Is there a gap in a qutrit chain with the moves 01 ↔ 10 and 12 ↔ 21?

Each site of an infinite chain has the states |0⟩, |1⟩, |2⟩, and H = Σhᵢ, where hᵢ acts on 2 consecutive sites as 3P₁ + P₂ + (1/2)P₃, with orthogonal projectors on
P₁: |01⟩ − |10⟩
P₂: 2|12⟩ − |21⟩
P₃: the span of |20⟩, |22⟩
Bound Δ, the infimum of the positive spectrum over all finite defects and domain walls between zero-energy states.

Lower bounds on the levels εₘ are rounded down.

The moves conserve the counts N(1) and N(2). Up to period 3, the repeating patterns on which no term acts are 0 and 1.

On 3 sites, h₁+h₂ splits the strings on which it acts into connected classes:
001 010 100 (and 1 more with this spectrum): [[3,−3,0], [−3,6,−3], [0,−3,3]]/2, eigenvalues 0, 3/2, 9/2
012 021 102: [[23,−4,−15], [−4,2,0], [−15,0,15]]/10, characteristic polynomial x(5x² − 20x + 9), eigenvalues 0, (10 − √55)/5, (10 + √55)/5
020 (and 3 more with this spectrum): 1/2
112 121 211: [[4,−2,0], [−2,5,−2], [0,−2,1]]/5, eigenvalues 0, 3/5, 7/5
120 201 210: [[13,0,−4], [0,20,−15], [−4,−15,17]]/10, characteristic polynomial 40x³ − 200x² + 232x − 47, eigenvalues 0.256, 1.35, 3.39
122 212 221: [[13,−4,0], [−4,10,−4], [0,−4,7]]/10, characteristic polynomial (x − 1)(100x² − 200x + 59), eigenvalues (10 − √41)/10, 1, (10 + √41)/10
220 (and 1 more with this spectrum): 1

Lower bounds. Let εₘ be the least nonzero level of m consecutive terms with open ends. Terms more than 1 apart commute, so their products are ≥ 0, and ‖h‖ ≤ 3. Squaring the block and adding its translates, as Knabe did, then gives Δ ≥ (mεₘ − 3)/(m − 1), which no length below makes positive. A semidefinite program also looks for a γ for which H² − γH splits into positive m-term pieces and positive distant products, so Δ ≥ γ.
m | largest matrix | εₘ ≥ | in the class of | unknowns in the program | γ | seconds
2 | 3 | 0.2563 | 120 | 4 | fails (≈ −0.0049) | 0.01
3 | 6 | 0.1568 | 1120 | 30 | none | 0.04
4 | 10 | 0.1063 | 11120 | 170 | none | 0.08
5 | 20 | 0.0769 | 111120 | – | not run | 0.07
6 | 35 | 0.0584 | 1111120 | – | not run | 0.2
7 | 70 | 0.0459 | 11111120 | – | not run | 0.4

Upper bounds. H maps a finite defect in such patterns only to other shapes and positions of it, and any positive level among these is at least Δ (z is the Bloch phase per step, tried at ±1). A search of hundreds of defects for low levels gave these examples:
- …111 2 111… only hops, in steps of 1. On it 5H = 5 − 2z − 2z⁻¹. At z = 1 this is 1/5.
- …000 1 000… only hops, in steps of 1. On it 2H = 6 − 3z − 3z⁻¹. Its rank is 0 at z = 1 but 1 at z = −1. So a band rises continuously from zero, as about 1.5 times the squared change in wave number.

Hence Δ = 0, and no block of any length could give a positive bound.